A spin-5 Bose gas with collision energies 1, 3, 0, 6, 6, 4: bounds for all particle numbers

N bosons of spin f = 5 share one spatial mode, so each has 11 states. With n_F the number of pairs of total spin F = 0, 2, 4, 6, 8, 10,
H = n₀ + 3 n₂ + 6 n₆ + 6 n₈ + 4 n₁₀.
Bound the ground-state energy E_N for every N, and the energy per pair e = lim 2E_N/N².

Bounds are rounded outwards (lower ones down, upper ones up), and the certificate's constant down. Gaps and percentages come from the printed numbers, and pair fractions are rounded to sum to 1.

The energy per pair is linear in the fractions x_F of pairs with each F, and any condensate bounds it from above. In one Zeeman state the x_F are squared Clebsch–Gordan coefficients, and the energies are about 4 for |5⟩, 4.947 for |4⟩, 5.164 for |3⟩, 3.788 for |2⟩, 3.936 for |1⟩ and 3.753 for |0⟩. The lowest has x = (1/11, 50/429, 18/143, 80/561, 490/2717, 15876/46189). Among all superpositions of two Zeeman states, the following have the two lowest interior minima. The state √p |5⟩ + √(1 − p) |−5⟩ has 4 p² + 4 (1 − p)² + (185400/46189) p(1 − p), which is 138728/46189 ≤ 3.004 at p = 1/2. The state √p |5⟩ + √(1 − p) |−4⟩ has at most 4 p² + (94/19) (1 − p)² + 4.0695 p(1 − p), which is at most 3.209 at p = 0.597. A search over all 11 amplitudes finds nothing below the best of these, so e ≤ 3.004, with x ≈ (0.091, 0.262, 0.126, 0.020, 0.001, 0.500).

For k = 1, …, 10, the rank-k multipole's square, N + 2 Σ R_k(F) n_F with the 6j symbol R_k(F) = 11{5 5 F; 5 5 k}, isn't negative. So G_k = Σ R_k(F) x_F ≥ −1/(N − 1), which tends to 0. Minimizing over the x_F under such conditions bounds e from below. Start from e ≥ 0 at x₄ = 1, and each time impose the violated one that gains most. Only the closest runners-up are named, and bounds come from the unrounded minima.
1. G₁ = (−30 x₀ − 27 x₂ − 20 x₄ − 9 x₆ + 6 x₈ + 25 x₁₀)/30 is −2/3 there. Imposing G₁ ≥ 0 gives e ≥ 1.777, at x₄ = 5/9 and x₁₀ = 4/9. In its place, G₇ (which was −0.41) would give 1.340 and G₄ (which was −0.46) would give 0.313.
2. G₇ = (−6630 x₀ + 3366 x₂ − 2720 x₄ + 2439 x₆ + 1089 x₈ + 25 x₁₀)/6630 is −0.226 there. Imposing G₇ ≥ 0 gives e ≥ 2.612, at x₂ ≈ 0.230, x₄ ≈ 0.290 and x₁₀ ≈ 0.480. In its place, G₄ (which was −0.19) would give 1.997.
3. G₈ = (41990 x₀ − 18734 x₂ + 6460 x₄ + 14611 x₆ + 2001 x₈ + 25 x₁₀)/41990 is −0.058 there. Imposing G₈ ≥ 0 gives e ≥ 2.833, at x₂ ≈ 0.170, x₄ ≈ 0.293, x₆ ≈ 0.088 and x₁₀ ≈ 0.449. In its place, G₆ (which was −0.035) would give 2.798.
4. G₆ = (13260 x₀ − 5066 x₂ + 2040 x₄ − 1271 x₆ + 4614 x₈ + 225 x₁₀)/13260 is −0.021 there. Imposing G₆ ≥ 0 gives e ≥ 2.918, at x₂ ≈ 0.163, x₄ ≈ 0.291, x₆ ≈ 0.073, x₈ ≈ 0.050 and x₁₀ ≈ 0.423. In its place, G₄ (which was −0.025) would give 2.856.
5. G₄ = (234 x₀ + 36 x₂ − 107 x₄ + 36 x₆ + 36 x₈ + 36 x₁₀)/234 is −0.0240 there. Imposing G₄ ≥ 0 gives e ≥ 2.920, at x₀ ≈ 0.012, x₂ ≈ 0.177, x₄ ≈ 0.269, x₆ ≈ 0.067, x₈ ≈ 0.038 and x₁₀ ≈ 0.437.
All 10 now hold. As Σ x_F = 1,
x₀ + 3 x₂ + 6 x₆ + 6 x₈ + 4 x₁₀ ≥ 2.9199 + 1.161 G₁ + 7.733 G₇ + 2.778 G₈ + 4.119 G₆ + 0.07643 G₄,
so for every N, 2.9199 N(N − 1) − 15.86743 N ≤ 2E_N ≤ (138728/46189) N(N − 1). This certificate is rounded. The unrounded one, which isn't printed, proves the stronger 2.920.

Unrounded, the best condensate has, for k ≤ 8, G₁ = 0, G₂ ≈ 0.58, G₃ = 0, G₄ ≈ 0.15, G₅ = 0, G₆ ≈ 0.017, G₇ = 0, G₈ ≈ 0.00060. With its energy rounded up to 3.004, the excess of 0.0841 over 2.9199 comes from the certificate's terms (multiplier times value in the unrounded state), led by 4.119·0.0170 for G₆ (83%) and 0.07643·0.154 for G₄ (14%).

Any q of the bosons have at least the q-particle ground energy, so that energy per pair also bounds e. It can be taken for the plain H, or after subtracting the best multiples of the G_k.
q | levels | e ≥, plain | e ≥, with G_k | gap | time
2 | 6 | 0.000 | 2.920 | 6.8% | 1 ms
3 | 18 | 1.767 | 2.920 | 6.8% | 90 ms
4 | 55 | 2.268 | 2.920 | 6.8% | 0.2 s
6 | 338 | 2.627 | 2.920 | 6.8% | 0.6 s
Gaps are shares of 140/33 − 3.004, the gain over the mean pair energy. So 2.920 ≤ e ≤ 3.004, with the lower bound from the unrounded certificate. With the energy capped at that upper bound, the linear program proves that the optimal condensate has 0.004 ≤ x₀ and a spin per boson, √(30 G₁), of at most 1.48.

At finite N, the bounds on E_N are:
N | ≥ (same certificate) | ≥ (linear program at this N) | ≤ (diagonalization) | ≤ (condensate)
5 | −10.5 | 12.8 | 25.4 | 30.1
6 | −3.9 | 23.4 | 39.5 | 45.1
8 | 18.2 | 52.4 | 77.1 | 84.1
9 | 33.7 | 70.9 | 101.0 | 108.2
12 | 97.5 | 142.4 | 188.7 | 198.3